Two proposed lower bounds for three attracting masses, 7, 7 and 9

In the 3D continuum (ħ = 1), three particles with masses 7, 7 and 9 have
H = p₁²/14 + p₂²/14 + p₃²/18 − 3/r₁₂ − 5/r₁₃ − 2/r₂₃.
E is the bottom of the spectrum at zero total momentum, with no exchange symmetry imposed.
Test these claims.
(a) With reduced masses 7/2, 63/16 and 63/16, no pair can lie below its own ground state, so E ≥ −63/4 − 1575/32 − 63/8.
(b) The local energy of exp(−21r₁₂/4 − 315r₁₃/32 − 63r₂₃/16) is at least its value for a large triangle, where the 1/r terms vanish and no cosine exceeds 1: E ≥ (−63/4 − 1575/32 − 63/8 − 945/32 − 189/16 − 2205/128)/4.

Final and intermediate bounds are rounded outwards (lower ones down, upper ones up), with their coefficients rounded in the safe direction. The gap comes from the printed bounds.

1. A trial state. Any state's mean energy bounds E from above. Put r₁₂ = x + y, r₁₃ = x + z, r₂₃ = y + z, with volume r₁₂r₁₃r₂₃ dx dy dz. For the weight exp(−αx − βy − γz), let Π = αβγ. In units of 1/Π³, the overlap (the integral of 1) is 2(α + β + γ)(αβ + αγ + βγ) − 4Π, and the integral of 1/r₁₂ is 2α²β² + (α + β + γ)Π. By parts, ψ = e^(−F) has ⟨p²⟩ = ⟨∇²F⟩/2. Take ψ = exp(−r₁₂/2 − r₁₃ − r₂₃/2).
ψ² has (α, β, γ) = (3, 2, 3), Π = 18 and overlap 2·8·21 − 4·18 = 264. 1/r₁₂ gives 2·6² + 144 = 216, 1/r₁₃ gives 2·9² + 144 = 306 and 1/r₂₃ gives 2·6² + 144 = 216.
Then p₁² gives (1/2)·216 + 306 = 414, p₂² gives (1/2)·216 + (1/2)·216 = 216 and p₃² gives 306 + (1/2)·216 = 414. The kinetic energy is (1/14)·414 + (1/14)·216 + (1/18)·414 = 68 and the net attraction is 3·216 + 5·306 + 2·216 = 2610.
Multiplying the exponents by λ gives ⟨H⟩ ≤ 0.2576λ² − 9.886λ. At λ ≈ 19.19, E ≤ −9.886²/(4·0.2576) ≤ −94.8.

2. A bound that holds. Each of these momenta is conjugate to its pair's separation, and is squared using p₁ + p₂ + p₃ = 0:
k₁₂ = p₁/3 − 2p₂/3, k₁₂² = p₁²/3 + 2p₂²/3 − 2p₃²/9
k₁₃ = p₁/2 − p₃/2, k₁₃² = p₁²/2 − p₂²/4 + p₃²/2
k₂₃ = 2p₂/3 − p₃/3, k₂₃² = −2p₁²/9 + 2p₂²/3 + p₃²/3
The kinetic energy is at least 31k₁₂²/350 + 58k₁₃²/525 + 0.06k₂₃², term by term:
p₁²: (1/3)(31/350) + (1/2)(58/525) − (2/9)·0.06 = 1/14
p₂²: (2/3)(31/350) − (1/4)(58/525) + (2/3)·0.06 = 1/14
p₃²: −(2/9)(31/350) + (1/2)(58/525) + (1/3)·0.06 = 1/18
As ak² − g/r ≥ −g²/(4a), E ≥ −(9/(31/350) + 25/(58/525) + 4/0.06)/4 ≥ −98.7.

3. The claims.
(a) comes to −72.9 (rounded down), and is false: the trial state lies at least 21.9 below it. At zero total momentum the pairs' kinetic energies add up to the total only with the weights (mᵢ + mⱼ)/23, which are 14/23, 16/23 and 16/23.
(b) comes to −32.9 (rounded down), and is false: the trial state lies at least 61.9 below it. Those exponents are half the cusp values, so −3/(2r₁₂) − 5/(2r₁₃) − 1/r₂₃ is left over and the local energy has no lower bound.

Result: −98.7 ≤ E ≤ −94.8. The gap is 4.1% of the trial state's total binding, 94.8.